The saturation field of the spin-(2, ½) Ising–Heisenberg two-leg ladder with single-ion anisotropy

Each cell n ∈ ℤ has spins aₙ and bₙ of lengths 2 and ½ (ħ = 1), and

H = H₀ − h Sᶻ_total, with H₀ = Σₙ [−aᶻₙaᶻₙ₊₁ − bᶻₙbᶻₙ₊₁ + 0.5 aₙ·bₙ − 0.25 (aᶻₙ)²].

Bracket h_sat, the least h at which the polarized state is a ground state.

Bounds, and their ratios to the one-magnon threshold h₁, are rounded outwards (lower ones down, upper ones up), but values after ≈ are rounded to the nearest. Those ratios and the excesses come from the printed numbers.

The polarized state has ⟨H₀⟩ = −4 − 1/4 + 0.5 × 1 − 0.25 × 4 = −4.75 per cell. A magnon (one spin lowered by a step) of momentum k costs an eigenvalue of h + T, where the Hermitian matrix T has

T_aa = 4.5, T_bb = 0, T_ab = 0.5.

At every k, det(h + T) = h² + 4.5h − 0.25. The largest root in h is the same at every k (a flat band). Below it a magnon lowers the energy, so h_sat ≥ h₁ = (−9 + √85)/4 ≈ 0.05489.

For each spin let ν = s − Sᶻ and β = S⁺/√(2s). Then, summing the quadratic form over sites, H = const + β†(h + T)β + V, with

V = Σₙ [−ν(aₙ)ν(aₙ₊₁) − ν(bₙ)ν(bₙ₊₁) + 0.5 ν(aₙ)ν(bₙ) + (h + 3.5) ν(aₙ)(ν(aₙ) − 1)/4].

Magnons attract through ν(aₙ)ν(aₙ₊₁) and ν(bₙ)ν(bₙ₊₁), so h₁ might not suffice.

N magnons that change H₀ by E prove h_sat ≥ −E/N. A site named twice is lowered twice. On Bloch sums of the magnon pairs a₁a₂, a₁b₂, b₁a₂ and b₁b₂ with momentum 0, H₀ changes by [[8, 0.5, 0.5, 0], [0.5, 4.5, 0, 0.5], [0.5, 0, 4.5, 0.5], [0, 0.5, 0.5, −1]], with lowest level at most −1.0903, so h_sat ≥ 0.5451, above h₁. Each row below limits the span from the first magnon to the last, in sites ordered a₁, b₁, a₂, …, which cramps the larger N.

N | greatest span | states | momentum | mean span | h_sat ≥ | above h₁?
2 | 48 | 97 | 0 | 2.0 | 0.54516 | yes
3 | 24 | 601 | 0 | 4.0 | 0.70954 | yes
4 | 12 | 669 | 0 | 6.0 | 0.79173 | yes
5 | 8 | 512 | 0 | 8.0 | 0.83205 | yes
6 | 6 | 320 | 0 | 6.0 | −0.96109 | no

The five magnons favour b₁b₂b₃b₄b₅ (97%), b₁b₂b₃b₄a₅ (0.80%) and b₁b₂b₃a₄b₅ (0.57%), with the rest spread over other configurations. A matrix-product state of bond dimension 4 has ⟨H₀⟩ ≤ −5.788316 and ⟨Sᶻ⟩ ≥ 1.499999 per cell, which gives h_sat ≥ (−4.75 + 5.788316)/(2.5 − 1.499999) ≥ 1.03831.

From above, H is the sum of the translates of

K = −aᶻ₁aᶻ₂ − bᶻ₁bᶻ₂ + (1/4) (a₁·b₁ + a₂·b₂) − (1/8) [(aᶻ₁)² + (aᶻ₂)²] − h[(1/2) (aᶻ₁ + aᶻ₂ + bᶻ₁ + bᶻ₂)],

whose polarized state lies below all its states with 1, 2, 3 and 4 magnons beyond h ≈ 0.055, 1.038334, −0.959 and −1.446 respectively (no larger number needs more than the highest of these), so h_sat ≤ 1.03834. Longer runs of sites, and added terms that cancel between translates, give these upper bounds:

best cluster tried of each length | equal shares | best terms added | excess over 1.03831 | time
a₁…b₂ | 1.03834 | 1.03834 | 0.0029% | 0.08 s
a₁…a₃ | 1.053 | 1.03832 | 0.00096% | 0.6 s

So 1.03831 ≤ h_sat ≤ 1.03832, which is 18.9 to 19.0 times h₁. The lower bound comes from the matrix-product state, and the upper from the row a₁…a₃, by separate certificates that are not printed.

With coupling g on (aᶻₙ)², and 2, 3 and 4 magnons kept within spans of only 32, 16 and 10 sites, which can understate or hide their binding:

g | h₁ | reached at | from 2 to 4 magnons | best upper bound on a₁…b₃
−0.125 | (−33 + √1153)/16 ≈ 0.0597 | every k | 0.7945 (N = 4) | 1.0407
−0.375 | (−39 + √1585)/16 ≈ 0.0508 | every k | 0.7892 (N = 4) | 1.0363
−0.5 | (−21 + √457)/8 ≈ 0.0472 | every k | 0.7870 (N = 4) | 1.0344
−0.75 | (−6 + √37)/2 ≈ 0.0414 | every k | 0.7833 (N = 4) | 1.0312
−1 | (−27 + √745)/8 ≈ 0.0368 | every k | 0.7803 (N = 4) | 1.0286